Be₃He¹³⁺ as a kite: a two-sided bound from Temple's inequality, with the next level bounded by Sturmians

An electron moves around these fixed nuclei, with positions (x, y, z) in bohr:
  1: charge 2 at (0.376, 0, 0)
  2: charge 4 at (−0.128, 0, 0)
  3: charge 4 at (0.04, 0.168, 0)
  4: charge 4 at (0.04, −0.168, 0)
E is the ground-state energy. In atomic units, without the constant repulsion between the nuclei, H = −∇²/2 + V, where V is the sum over the nuclei of −(charge)/(distance from the nucleus). Write Δ for ∇².
A variational calculation with many Gaussians gives E ≈ −44.183 (computed). It guides the search, but the proof does not rely on it. The task is to bound E from both sides, without a basis set. Proved bounds are rounded outwards at each step, and the window comes from the printed bounds.

Let E₁ be the next level among states that are even in y and z, as the lowest one is. On these states (H − E)(H − E₁) ≥ 0, as no level lies between. For a trial state with mean ⟨H⟩ < E₁ and variance σ² = ⟨H²⟩ − ⟨H⟩², that gives
  ⟨H⟩ − σ²/(E₁ − ⟨H⟩) ≤ E ≤ ⟨H⟩ (Temple's inequality).
E₁ may be replaced by a proved lower bound that is still above ⟨H⟩, but not by a variational estimate, which is too high. So first bound E₁ from below.

Let T = (k² − ∇²)/2. By the Birman–Schwinger principle, H has as many levels below −k²/2 as −kT⁻¹V has eigenvalues above k. For one nucleus of charge Z, that operator's eigenvalues are Z/n, and its eigenfunctions are the Sturmians of shell n, which are hydrogen-like orbitals that all have the exponent k. Keep the shells n ≤ N on each nucleus, and raise its other eigenvalues to Z/(N + 1). In the inner product ⟨f|T|g⟩, that gives
  −kT⁻¹V ≤ C + F,
where the number C is the sum of Z/(N + 1) over the nuclei, and F is the sum of Z(1/n − 1/(N + 1)) times the projection on each shell that is kept. F has finite rank, so its eigenvalues are those of a small matrix of the Sturmians' overlaps. These are polynomials times exponentials, such as (1 + kR) exp(−kR) for two 1s Sturmians a distance R apart. If C plus F's second largest eigenvalue on these states is at most k, then E₁ ≥ −k²/2. Each step tries one more shell on each group of nuclei, up to N = 3, and keeps the best if it gains enough. Here are the smallest such k, rounded up, as shells are added, where N is listed for the groups of nuclei {1}, {2} and {3, 4}:
  N | size of the matrix | C | k | F's two largest eigenvalues | −k²/2, rounded down
  1, 1, 1 | 3 | 7.000 | 8.14 | 3.521, 1.134 | −33.2
  2, 1, 1 | 5 | 6.667 | 8.01 | 3.684, 1.336 | −32.1
  1, 2, 1 | 5 | 6.333 | 7.97 | 4.175, 1.632 | −31.8
  1, 1, 2 | 6 | 5.667 | 7.45 | 4.870, 1.776 | −27.8 (kept)
  2, 1, 2 | 8 | 5.333 | 7.3 | 5.093, 1.957 | −26.7
  1, 2, 2 | 8 | 5.000 | 7.23 | 5.585, 2.229 | −26.2 (kept)
  1, 1, 3 | 12 | 5.000 | 7.37 | 5.528, 2.367 | −27.2
  2, 2, 2 | 10 | 4.667 | 7.04 | 5.837, 2.369 | −24.8 (kept)
  1, 3, 2 | 12 | 4.667 | 7.22 | 5.913, 2.543 | −26.1
  1, 2, 3 | 14 | 4.333 | 7.14 | 6.255, 2.805 | −25.5
One more step, not shown, raises the bound by less than 5% of its distance from the computed E, so it is not kept. At k = 7.04, the condition was verified in interval arithmetic, which proves E₁ ≥ −24.8.

Terms that are alike share a coefficient, and are written as sums:
  Σ is over all the nuclei
  Σ_A is over nucleus 1
  Σ_B is over nucleus 2
  Σ_C is over nuclei 3 and 4
  Σ_K is over the pairs (2, 3) and (2, 4), 0.24 apart
  Σ_L is over the pair (3, 4), 0.34 apart
  Σ_M is over the pairs (1, 3) and (1, 4), 0.38 apart
  Σ_N is over the pair (1, 2), 0.50 apart
  Σ_T is over the triple (2, 3, 4)
  Σ_U is over the triples (1, 2, 3) and (1, 2, 4)
Inside a sum, a, b and d are the electron's distances from the first, second and third nucleus. So |∇a| = 1 and Δa = 2/a, and c = ∇a·∇b is the cosine of the angle between the directions to the two nuclei. Also r² = x² + y² + z².

Now take ψ = P, with P a combination of Slater-like functions, so that Hψ = VP − ΔP/2. The variance is the mean square of Hψ/ψ − ⟨H⟩, the deviation of the local energy. The tables of regions show where that is large, but do not steer the search. Each round scans a fixed list of functions, with exponents and constants sized from the variational calculation, skipping any that are nearly combinations of those in use. Of the candidates that do not raise ⟨H⟩ too far, it keeps the one that gives the least σ². The others shown are sampled afterwards, favouring a low σ² or ⟨H⟩ but leaving out near-ties with the one kept. These rounds are only computed, and the last state is then treated rigorously.

Using the computed E, draw an exponent at random near 0.9√(−2E), and round it. Start with equal orbitals on all the nuclei, P = Σ(exp(−9.1a)).
Then ⟨H⟩ ≈ −39.2 and σ² ≈ 1100. Temple's correction is about 1100/14 ≈ 79.

Round 1. The variance comes from these regions:
  region | probability | share of σ² | mean deviation there
  within 0.1 of nucleus 1 | 4% | 50% | 80
  within 0.1 of nucleus 2 | 7% | 11% | 13
  within 0.1 of nucleus 3 or 4 | 13% | 27% | 20
  in between | 69% | 11% | −9
  over 0.3 from every nucleus | 7% | 1% | −9
Some of the candidates have these Laplacians:
  f = Σ_N(exp(−7.5a − 7.5b)), Δf = Σ_N((−15/a − 15/b + 112.5(1 + c)) exp(−7.5a − 7.5b)).
  f = exp(−9.1√(0.1 + r²)), Δf = (82.81r²/(0.1 + r²) + 9.1r²/((0.1 + r²)√(0.1 + r²)) − 27.3/√(0.1 + r²)) exp(−9.1√(0.1 + r²)).
  f = Σ_K((a + b)² exp(−4.55a − 4.55b)), Δf = Σ_K((4(a + b)/a − 9.1(a + b)²/a + 4(a + b)/b − 9.1(a + b)²/b + 4(1 + c) − 36.4(1 + c)(a + b) + 41.405(1 + c)(a + b)²) exp(−4.55a − 4.55b)).
With the coefficients that minimize σ² for each of the 90 candidates, the results include:
  function | its coefficient | ⟨H⟩ | σ²
  Σ_N(exp(−7.5a − 7.5b)) | 30 | −38.72 | 916
  exp(−9.1√(0.1 + r²)) | 35 | −43.51 | 78.4
  Σ_K((a + b)² exp(−4.55a − 4.55b)) | 14 | −38.71 | 206
  Σ_U((a + b + d) exp(−3.1a − 3.1b − 3.1d)) | 15 | −41.48 | 109
  Σ_T(exp(−3.1a − 3.1b − 3.1d)) | 28 | −43.64 | 47.4
Keep Σ_T(exp(−3.1a − 3.1b − 3.1d)). Rounded, P = Σ(exp(−9.1a)) + 30 Σ_T(exp(−3.1a − 3.1b − 3.1d)).
Then ⟨H⟩ ≈ −43.6 and σ² ≈ 48. Temple's correction is about 48/19 ≈ 2.5.

Round 2. The variance comes from these regions:
  region | probability | share of σ² | mean deviation there
  within 0.1 of nucleus 1 | under 0.5% | 14% | 19
  within 0.1 of nucleus 2 | 9% | 12% | 4
  within 0.1 of nucleus 3 or 4 | 12% | 12% | 1
  in between | 73% | 59% | within ±0.5
  over 0.3 from every nucleus | 6% | 3% | −5
Some of the candidates have these Laplacians:
  f = Σ_A(a² exp(−15a)), Δf = Σ_A((6 − 90a + 225a²) exp(−15a)).
  f = Σ_N(exp(−9.1b)/(0.2 + a)), Δf = Σ_N((−18.2/(b(0.2 + a)) + 82.81/(0.2 + a) − 2/(a(0.2 + a)²) + 18.2c/(0.2 + a)² + 2/(0.2 + a)³) exp(−9.1b)).
  f = Σ_L((a + b)² exp(−4.55a − 4.55b)), Δf = Σ_L((4(a + b)/a − 9.1(a + b)²/a + 4(a + b)/b − 9.1(a + b)²/b + 4(1 + c) − 36.4(1 + c)(a + b) + 41.405(1 + c)(a + b)²) exp(−4.55a − 4.55b)).
  f = Σ_L(exp(−7.28a − 1.82b) + exp(−1.82a − 7.28b)), Δf = Σ_L((−14.56/a − 3.64/b + 3.3124(17 + 8c)) exp(−7.28a − 1.82b) + (−3.64/a − 14.56/b + 3.3124(17 + 8c)) exp(−1.82a − 7.28b)).
With the coefficients that minimize σ² for each of the 89 candidates, the results include:
  function | its coefficient | ⟨H⟩ | σ²
  Σ_A(a² exp(−15a)) | 90 | −43.70 | 39.4
  Σ_N(exp(−9.1b)/(0.2 + a)) | no gain (meaning under about 1%)
  Σ_T((a + b + d) exp(−3.1a − 3.1b − 3.1d)) | 13 | −44.08 | 19.3
  Σ_L((a + b)² exp(−4.55a − 4.55b)) | 18 | −43.98 | 24.5
  Σ_L(exp(−7.28a − 1.82b) + exp(−1.82a − 7.28b)) | 1.8 | −43.71 | 42.8
Keep Σ_T((a + b + d) exp(−3.1a − 3.1b − 3.1d)). Rounded, P = Σ(exp(−9.1a)) + 16 Σ_T(exp(−3.1a − 3.1b − 3.1d)) + 13 Σ_T((a + b + d) exp(−3.1a − 3.1b − 3.1d)).
Then ⟨H⟩ ≈ −44.08 and σ² ≈ 19. Temple's correction is about 19/19 ≈ 1.0.

Round 3. The variance comes from these regions:
  region | probability | share of σ² | mean deviation there
  within 0.1 of nucleus 1 | 1% | 45% | 22
  within 0.1 of nucleus 2 | 8% | 19% | −3
  within 0.1 of nucleus 3 or 4 | 10% | 15% | −3
  in between | 72% | 19% | 0.4
  over 0.3 from every nucleus | 9% | 2% | 1.5
Some of the candidates have these Laplacians:
  f = Σ_N((a − b) exp(−9.1a)), Δf = Σ_N((2/a − 18.2(a − b)/a − 2/b + 18.2(c − 1) + 82.81(a − b)) exp(−9.1a)).
  f = Σ_A(exp(−9.1a)/(0.5 + a)), Δf = Σ_A((−18.2/(a(0.5 + a)) + 82.81/(0.5 + a) − 2/(a(0.5 + a)²) + 18.2/(0.5 + a)² + 2/(0.5 + a)³) exp(−9.1a)).
  f = Σ_C(a exp(−30a)), Δf = Σ_C((2/a − 120 + 900a) exp(−30a)).
  f = Σ_M((a − b) exp(−9.1a)), Δf = Σ_M((2/a − 18.2(a − b)/a − 2/b + 18.2(c − 1) + 82.81(a − b)) exp(−9.1a)).
  f = Σ_L(exp(−9.1a − 4.55b) + exp(−4.55a − 9.1b)), Δf = Σ_L((−18.2/a − 9.1/b + 20.7025(5 + 4c)) exp(−9.1a − 4.55b) + (−9.1/a − 18.2/b + 20.7025(5 + 4c)) exp(−4.55a − 9.1b)).
With the coefficients that minimize σ² for each of the 88 candidates, the results include:
  function | its coefficient | ⟨H⟩ | σ²
  Σ_N((a − b) exp(−9.1a)) | 1.4 | −44.158 | 2.24
  Σ_L(exp(−7.28a − 1.82b) + exp(−1.82a − 7.28b)) | 1.2 | −44.107 | 16.6
  Σ_A(exp(−9.1a)/(0.5 + a)) | −0.36 | −44.143 | 3.04
  Σ_C(a exp(−30a)) | no gain
  Σ_M((a − b) exp(−9.1a)) | 0.90 | −44.160 | 2.31
  Σ_L(exp(−9.1a − 4.55b) + exp(−4.55a − 9.1b)) | 1.0 | −44.088 | 18.5
Keep Σ_N((a − b) exp(−9.1a)). Rounded, P = Σ(exp(−9.1a)) + 8 Σ_T(exp(−3.1a − 3.1b − 3.1d)) + 8 Σ_T((a + b + d) exp(−3.1a − 3.1b − 3.1d)) + 1.4 Σ_N((a − b) exp(−9.1a)).
Then ⟨H⟩ ≈ −44.16 and σ² ≈ 2.3. Temple's correction is about 2.3/19 ≈ 0.12.

Round 4. The variance comes from these regions:
  region | probability | share of σ² | mean deviation there
  within 0.1 of nucleus 1 | under 0.5% | 4% | 3
  within 0.1 of nucleus 2 | 8% | 14% | −1.6
  within 0.1 of nucleus 3 or 4 | 11% | 33% | −0.2
  in between | 72% | 36% | within ±0.05
  over 0.3 from every nucleus | 9% | 13% | 1.6
Some of the candidates have these Laplacians:
  f = Σ_M(exp(−4.55a − 9.1b)), Δf = Σ_M((−9.1/a − 18.2/b + 20.7025(5 + 4c)) exp(−4.55a − 9.1b)).
  f = Σ_L(exp(−15a − 15b)), Δf = Σ_L((−30/a − 30/b + 450 + 450c) exp(−15a − 15b)).
  f = Σ_L(ab exp(−7.5a − 7.5b)), Δf = Σ_L((2a/b + 2b/a − 15a(2 + c) − 15b(2 + c) + 2c + 112.5ab(1 + c)) exp(−7.5a − 7.5b)).
  f = Σ_N((b − a) exp(−9.1b)), Δf = Σ_N((−2/a + 2/b − 18.2(b − a)/b + 18.2(c − 1) + 82.81(b − a)) exp(−9.1b)).
  f = Σ_N((b² − a²) exp(−30b)), Δf = Σ_N((60a²/b − 180b − 900a² + 120ac + 900b²) exp(−30b)).
With the coefficients that minimize σ² for each of the 87 candidates, the results include:
  function | its coefficient | ⟨H⟩ | σ²
  Σ_M(exp(−4.55a − 9.1b)) | −0.23 | −44.155 | 2.19
  Σ_L(exp(−15a − 15b)) | −10 | −44.163 | 1.49
  Σ_L(ab exp(−7.5a − 7.5b)) | 56 | −44.174 | 1.06
  Σ_N((b − a) exp(−9.1b)) | −0.29 | −44.151 | 1.78
  Σ_N((b² − a²) exp(−30b)) | −0.14 | −44.156 | 2.10
Keep Σ_L(ab exp(−7.5a − 7.5b)). Rounded, P = Σ(exp(−9.1a)) + 7 Σ_T(exp(−3.1a − 3.1b − 3.1d)) + 5.8 Σ_T((a + b + d) exp(−3.1a − 3.1b − 3.1d)) + 1.44 Σ_N((a − b) exp(−9.1a)) + 56 Σ_L(ab exp(−7.5a − 7.5b)).
Then ⟨H⟩ ≈ −44.173 and σ² ≈ 1.1. Temple's correction is about 1.1/19 ≈ 0.058.

Round 5. The variance comes from these regions:
  region | probability | share of σ² | mean deviation there
  within 0.1 of nucleus 1 | under 0.5% | 16% | 4
  within 0.1 of nucleus 2 | 8% | 10% | −0.6
  within 0.1 of nucleus 3 or 4 | 11% | 16% | −0.9
  in between | 73% | 51% | 0.1
  over 0.3 from every nucleus | 8% | 7% | 0.6
Some of the candidates have these Laplacians:
  f = Σ_L(ab exp(−4.55a − 4.55b)), Δf = Σ_L((2a/b + 2b/a − 9.1a(2 + c) − 9.1b(2 + c) + 2c + 41.405ab(1 + c)) exp(−4.55a − 4.55b)).
  f = x exp(−15√(0.1 + r²)), Δf = (225r²x/(0.1 + r²) + 15r²x/((0.1 + r²)√(0.1 + r²)) − 75x/√(0.1 + r²)) exp(−15√(0.1 + r²)).
  f = Σ_K((a − b)² exp(−4.55a − 4.55b)), Δf = Σ_K((4(a − b)/a − 9.1(a − b)²/a − 4(a − b)/b − 9.1(a − b)²/b + 4(1 − c) + 41.405(1 + c)(a − b)²) exp(−4.55a − 4.55b)).
With the coefficients that minimize σ² for each of the 86 candidates, the results include:
  function | its coefficient | ⟨H⟩ | σ²
  y² exp(−9.1√(0.05 + r²))/(0.05 + r²) | 1.3 | −44.176 | 0.827
  Σ_L(ab exp(−4.55a − 4.55b)) | −3.3 | −44.174 | 1.00
  exp(−9.1√(0.1 + r²)) | −9.6 | −44.170 | 0.770
  x exp(−15√(0.1 + r²)) | no gain
  Σ_K((a − b)² exp(−4.55a − 4.55b)) | no gain
  z² exp(−9.1√(0.05 + r²))/(0.05 + r²) | −1.2 | −44.176 | 0.817
Keep exp(−9.1√(0.1 + r²)). Rounded, P = Σ(exp(−9.1a)) + 8.4 Σ_T(exp(−3.1a − 3.1b − 3.1d)) + 9.6 Σ_T((a + b + d) exp(−3.1a − 3.1b − 3.1d)) + 1.4 Σ_N((a − b) exp(−9.1a)) + 70 Σ_L(ab exp(−7.5a − 7.5b)) − 9.6 exp(−9.1√(0.1 + r²)).
Then ⟨H⟩ ≈ −44.170 and σ² ≈ 0.79. Temple's correction is about 0.79/19 ≈ 0.042.

Round 6. The variance comes from these regions:
  region | probability | share of σ² | mean deviation there
  within 0.1 of nucleus 1 | under 0.5% | 15% | 4
  within 0.1 of nucleus 2 | 8% | 11% | −0.2
  within 0.1 of nucleus 3 or 4 | 11% | 10% | −0.3
  in between | 72% | 48% | −0.1
  over 0.3 from every nucleus | 9% | 16% | 0.9
Some of the candidates have these Laplacians:
  f = z² exp(−9.1√(0.1 + r²))/(0.1 + r²), Δf = (2/(0.1 + r²) − 63.7z²/((0.1 + r²)√(0.1 + r²)) − 14z²/(0.1 + r²)² + 82.81r²z²/(0.1 + r²)² + 45.5r²z²/((0.1 + r²)²√(0.1 + r²)) + 8r²z²/(0.1 + r²)³) exp(−9.1√(0.1 + r²)).
  f = Σ_L(exp(−7.5a − 7.5b)), Δf = Σ_L((−15/a − 15/b + 112.5(1 + c)) exp(−7.5a − 7.5b)).
  f = Σ_N(ab exp(−7.5a − 7.5b)), Δf = Σ_N((2a/b + 2b/a − 15a(2 + c) − 15b(2 + c) + 2c + 112.5ab(1 + c)) exp(−7.5a − 7.5b)).
  f = Σ_M(ab exp(−7.5a − 7.5b)), Δf = Σ_M((2a/b + 2b/a − 15a(2 + c) − 15b(2 + c) + 2c + 112.5ab(1 + c)) exp(−7.5a − 7.5b)).
  f = Σ_M(exp(−9.1b)/(0.2 + a)), Δf = Σ_M((−18.2/(b(0.2 + a)) + 82.81/(0.2 + a) − 2/(a(0.2 + a)²) + 18.2c/(0.2 + a)² + 2/(0.2 + a)³) exp(−9.1b)).
With the coefficients that minimize σ² for each of the 85 candidates, the results include:
  function | its coefficient | ⟨H⟩ | σ²
  z² exp(−9.1√(0.1 + r²))/(0.1 + r²) | −2.7 | −44.173 | 0.666
  Σ_L(exp(−7.5a − 7.5b)) | 0.77 | −44.173 | 0.704
  Σ_N(ab exp(−7.5a − 7.5b)) | 67 | −44.177 | 0.516
  Σ_M(ab exp(−7.5a − 7.5b)) | 10 | −44.173 | 0.702
  Σ_M(exp(−9.1b)/(0.2 + a)) | 0.078 | −44.175 | 0.587
Keep Σ_N(ab exp(−7.5a − 7.5b)). Rounded, P = Σ(exp(−9.1a)) + 9 Σ_T(exp(−3.1a − 3.1b − 3.1d)) + 10.7 Σ_T((a + b + d) exp(−3.1a − 3.1b − 3.1d)) + 1.3 Σ_N((a − b) exp(−9.1a)) + 80 Σ_L(ab exp(−7.5a − 7.5b)) − 15 exp(−9.1√(0.1 + r²)) + 70 Σ_N(ab exp(−7.5a − 7.5b)).
Then ⟨H⟩ ≈ −44.176 and σ² ≈ 0.52. Temple's correction is about 0.52/19 ≈ 0.027.

Round 7. The variance comes from these regions:
  region | probability | share of σ² | mean deviation there
  within 0.1 of nucleus 1 | under 0.5% | 25% | 4
  within 0.1 of nucleus 2 | 8% | 3% | −0.32
  within 0.1 of nucleus 3 or 4 | 11% | 13% | within ±0.05
  in between | 72% | 44% | within ±0.05
  over 0.3 from every nucleus | 9% | 15% | 0.4
Some of the candidates have these Laplacians:
  f = Σ_B(a² exp(−15a)), Δf = Σ_B((6 − 90a + 225a²) exp(−15a)).
  f = Σ_B(a exp(−15a)), Δf = Σ_B((2/a − 60 + 225a) exp(−15a)).
  f = Σ_A(a exp(−15a)), Δf = Σ_A((2/a − 60 + 225a) exp(−15a)).
  f = Σ_A(exp(−15a)), Δf = Σ_A((225 − 30/a) exp(−15a)).
  f = Σ_C(a² exp(−9.1a)), Δf = Σ_C((6 − 54.6a + 82.81a²) exp(−9.1a)).
With the coefficients that minimize σ² for each of the 84 candidates, the results include:
  function | its coefficient | ⟨H⟩ | σ²
  Σ_B(a² exp(−15a)) | −5.6 | −44.1765 | 0.490
  Σ_B(a exp(−15a)) | 0.25 | −44.1766 | 0.507
  Σ_A(a exp(−15a)) | −1.1 | −44.1797 | 0.290
  Σ_A(exp(−15a)) | 0.16 | −44.1783 | 0.387
  Σ_C(a² exp(−9.1a)) | no gain
Keep Σ_A(a exp(−15a)). Rounded, P = Σ(exp(−9.1a)) + 9 Σ_T(exp(−3.1a − 3.1b − 3.1d)) + 10.6 Σ_T((a + b + d) exp(−3.1a − 3.1b − 3.1d)) + 1.33 Σ_N((a − b) exp(−9.1a)) + 87 Σ_L(ab exp(−7.5a − 7.5b)) − 16.3 exp(−9.1√(0.1 + r²)) + 100 Σ_N(ab exp(−7.5a − 7.5b)) − Σ_A(a exp(−15a)).
Then ⟨H⟩ ≈ −44.180 and σ² ≈ 0.30. Temple's correction is about 0.30/19 ≈ 0.016.
One more round still finds a gain, but only seven rounds were planned, so stop here.

For the last state kept, integration with interval arithmetic on boxes, with separate bounds at the nuclei and far away, gives −44.1809 ≤ ⟨H⟩ ≤ −44.1783 and σ² ≤ 0.300. Temple's correction is at most 0.300/19.3 ≤ 0.0156, which proves −44.1965 ≤ E ≤ −44.1783, a window of 0.018.